A two-dimensional donor near a hard hyperbolic hollow

Let r₁ and r₂ be the distances from z = −3 and z = 3 on the axis. An electron is kept to r₁ − r₂ > 1.5, with ψ = 0 on the boundary and H = −½∇² − 1/r₂, in effective atomic units. Enclose E, the lowest level that is odd in y, in the continuum (y, z) plane.

Bounds are rounded outwards (lower ones down, upper ones up), as are the least and greatest ratios before they are added. Gaps come from the printed numbers.

Removing the wall gives E ≥ −2/9.

With ξ, η = (r₁ ± r₂)/6 and ψ = y f(ξ)g(η), 2r₁r₂(H − ε)ψ/ψ = α(ξ) + β(η), where
  αf = (1 − ξ²)f″ − 3ξf′ − (18εξ² + 6ξ)f,
  βg = (η² − 1)g″ + 3ηg′ + (18εη² − 6η)g.
For positive f and g that vanish at the wall, min α + min β ≥ 0 proves E ≥ ε, and max α + max β ≤ 0 proves E ≤ ε, since (H − ε)ψ/ψ then has one sign (Barta). Write ε = −p²/18. Put t = (ξ − 1)/(ξ + 1) in f and η = 1 − 0.75t in g, with derivatives in t from now on. The form f = e^(−pξ)(ξ + 1)^σ u(t), with σ = 3/p − 1.5, keeps α bounded. When a quotient's numerator and denominator are expanded in t^j(1 − t)^(n − j), it is a weighted mean of the ratios of their coefficients.

At p = 1.76:
  121αu = −(121t − 242t² + 121t³)u″ − (181.5 − 1044.34t + 11t²)u′ + (250.5646 − 17.4375t)u,
  u = 27 + t,
  α = (6583.7442 + 824.0921t − 28.4375t²)/[121(27 + t)],
  with ratios 6583.7442/3267 ≈ 2.015, 13991.5805/6655 ≈ 2.102, 7379.3988/3388 ≈ 2.178.
  3βg = −(8t − 3t²)g″ − (12 − 9t)g′ − (27.2928 − 27.4392t + 5.2272t²)g, and a finite β needs g″(1) = −(3/5)g′(1),
  g = (1 − t)(89 − 69t + 39t² − 12t³ + 3t⁴) = 89 − 158t + 108t² − 51t³ + 15t⁴ − 3t⁵,
  β = (−533.0592 + 479.292t − 392.9448t² + 333.3192t³ − 300.0096t⁴ + 145.044t⁵ − 15.6816t⁶)/[3(89 − 69t + 39t² − 12t³ + 3t⁴)],
  with ratios −533.0592/267 ≈ −1.996, −2719.0632/1395 ≈ −1.949, −5992.3728/3087 ≈ −1.941, −7106.724/3702 ≈ −1.920, −4860.6888/2538 ≈ −1.915, −1828.692/945 ≈ −1.935, −284.04/150 ≈ −1.894.
Since 2.01 − 2.00 > 0, E ≥ −0.17209.

At p = 1.73:
  59858αu = −(59858t − 119716t² + 59858t³)u″ − (89787 − 505907.36t + 1903t²)u′ + (109644.5282 − 10287t)u,
  u = 1,
  α = (109644.5282 − 10287t)/59858,
  with ratios 109644.5282/59858 ≈ 1.8317, 99357.5282/59858 ≈ 1.6599.
  24βg = −(64t − 24t²)g″ − (96 − 72t)g′ − (215.8296 − 215.7444t + 40.40415t²)g,
  g = (1 − t)(71 − 54t + 29t² − 8t³ + 2t⁴) = 71 − 125t + 83t² − 37t³ + 10t⁴ − 2t⁵,
  β = (−3323.9016 + 3412.6508t − 3537.95065t² + 2565.0485t³ − 1649.33475t⁴ + 754.722t⁵ − 80.8083t⁶)/[24(71 − 54t + 29t² − 8t³ + 2t⁴)],
  with ratios −3323.9016/1704 ≈ −1.9506, −16530.7588/8928 ≈ −1.8516, −36333.22065/19776 ≈ −1.8372, −43938.2781/23712 ≈ −1.8530, −30913.90915/16248 ≈ −1.9026, −11880.7602/6048 ≈ −1.9644, −1859.574/960 ≈ −1.9371.
Since 1.832 − 1.837 < 0, E ≤ −0.16627.

Polynomials fitted to flatten α and β do better, and are checked exactly. Numerical solutions guide the fits and each ε. The ranges are taken at ε ≈ E, and gaps are relative to the free level's binding 2/9.
degree | range of α | range of β | lower | upper | relative gap | seconds
2 | 4.4e-5 | 6.4 | −0.31 | −0.05 | 1.2 | 0.2
3 | 2.1e-6 | 0.60 | −0.187 | −0.163 | 0.11 | 0.1
4 | 1.4e-7 | 0.22 | −0.1739 | −0.1656 | 0.037 | 0.2
6 | 1.3e-9 | 0.0027 | −0.169115 | −0.169021 | 4.2e-4 | 0.1
8 | 2.2e-11 | 4.8e-5 | −0.1690697 | −0.1690680 | 7.7e-6 | 0.2
11 | 8.3e-14 | 1.2e-7 | −0.1690688153 | −0.1690688111 | 1.9e-8 | 0.2
α and β approach the separation constants 1.919 and −1.919 (uncertified).

Scaling the wall and both foci together:
nucleus's z | lower | upper
2.1 | −0.12815 | −0.12814
2.7 | −0.15709 | −0.15708
3 | −0.16907 | −0.16906
4.2 | −0.19989 | −0.19988